CH₃ torsion in 5-methylthiazole: the A–E splitting

The CH₃ group of 5-methylthiazole (SMILES Cc1cncs1) turns about its C–C bond. In cm⁻¹, on 2π-periodic functions,

H = −5.47 d²/dφ² + V, V = 285(1 − cos 3φ)/2 − 8(1 − cos 6φ)/2.

V was fitted to MP2/def2-TZVP energies along a relaxed scan, and F = 5.47 comes from the reduced moment of inertia; the rounded numbers define H.

H mixes the waves exp(imφ) only within a class of m modulo 3. Let E_A and E_E be the lowest levels for m ≡ 0 and m ≡ 1, and bound δ = E_E − E_A. All claims are about this model, not about experiment.

Bounds, including derived ones, are rounded outwards (lower ones down, upper ones up). Widths, ratios and the difference of two Ritz values come from the printed numbers.

With c = cos 3φ, V = 134.5 − 142.5c + 8c² ≥ 0. The positive function exp(bc) has local energy Hψ/ψ = V + 49.23(bc − b²(1 − c²)). At b = 1 that is 85.27 − 93.27c + 57.23c², least at c = 0.815, so by Barta's inequality both levels are at least 47.26.

In plane waves the diagonal is 5.47m² + 138.5, and m is coupled to m ± 3 by −71.25 and to m ± 6 by 2. For E_E keep the 3 waves m = −2, 1, 4, whose diagonal entries are 160.38, 143.97, 226.02. The lowest eigenvector of this block is about (0.551, 0.767, 0.327), and gives E_E ≤ 62.4.

Since V ≥ 0 and E_E ≤ 62.4, on the omitted waves H − E_E is at least the diagonal matrix 5.47m² − 62.4, which is 74.35 at m = −5, 205.63 at m = 7, 287.68 at m = −8 and 484.6 at m = 10, and larger beyond. Eliminating them (a Schur complement) therefore takes at most Σₘ H_am H_mb/(5.47m² − 62.4) from the block, as a matrix in a and b. The corners lose 71.25²/74.35 + 2²/287.68 = 68.293 at m = −2 and 71.25²/205.63 + 2²/484.6 = 24.696 at m = 4; the off-diagonal entries beside them lose −1.92 and −0.693, and the diagonal loses 0.0733 at m = 1. With 33.7 subtracted from its diagonal, the lowered block has the positive pivots 58.39, 27.86, 0.72. So E_E ≥ 33.7.

Keeping more waves of least |m| in each class gives:

waves | E_A | E_E | δ | width/final δ | time
1 | ≤ 138.5 | ≤ 144.0 | no bound | – | 1 ms
3 | [45.9, 60.2] | [33.7, 62.4] | [−27, 17] | 780 | 8 ms
5 | [53.41, 53.68] | [53.36, 53.92] | [−0.32, 0.51] | 15 | 20 ms
7 | [53.4874, 53.4890] | [53.5432, 53.5482] | [0.0542, 0.0608] | 0.12 | 30 ms
9 | [53.4876854, 53.4876874] | [53.544171, 53.544182] | [0.056483, 0.056497] | 0.00025 | 50 ms
11 | [53.48768562, 53.48768563] | [53.54417237, 53.54417238] | [0.05648674, 0.05648676] | 3.5×10⁻⁷ | 70 ms

With 1 wave the omitted floor, 49.23 at |m| = 3, is not above the rounded upper bound 138.5, so E_A has no Schur bound. Barta's bound misses E_A by 6.2, or 110 times δ, and the Schur bound overtakes it with 5 waves. The two levels' brackets separate with 7 waves. The difference of two Ritz values is no bound: with 5 waves it is 0.24. For 5-methylthiazole the splitting is 1.6934 to 1.6935 GHz, 0.0103 of the free rotor's value 5.47 cm⁻¹.

Changing one thing at a time:

change | waves | E_A | δ | lower end/0.05648674
CD₃ (F = 2.83) | 13 | [39.014, 39.015] | [0.001229, 0.001230] | 0.0218
CT₃ (F = 1.95) | 15 | [32.560, 32.561] | [7.693×10⁻⁵, 7.694×10⁻⁵] | 0.00136
cos 6φ term dropped | 11 | [55.920, 55.921] | [0.0524548, 0.0524551] | 0.929
coefficient 285 lowered to 240 | 9 | [48.412, 48.413] | [0.1083, 0.1084] | 1.92
coefficient 285 raised to 330 | 11 | [58.145, 58.146] | [0.03057, 0.03058] | 0.541

Without the term in cos 6φ H is Mathieu's operator with q = 285/49.23 ≈ 5.78915. The deep-well formula 295.38·√(2/π)·q^(3/4)·exp(−4√q) gives 0.05815, which is 1.11 times the certified 0.0524548.

Gaps and ratios use the printed bounds unless stated. Intermediate decimals and uncertified values are each rounded from full precision. The final splitting is the row with 11 waves.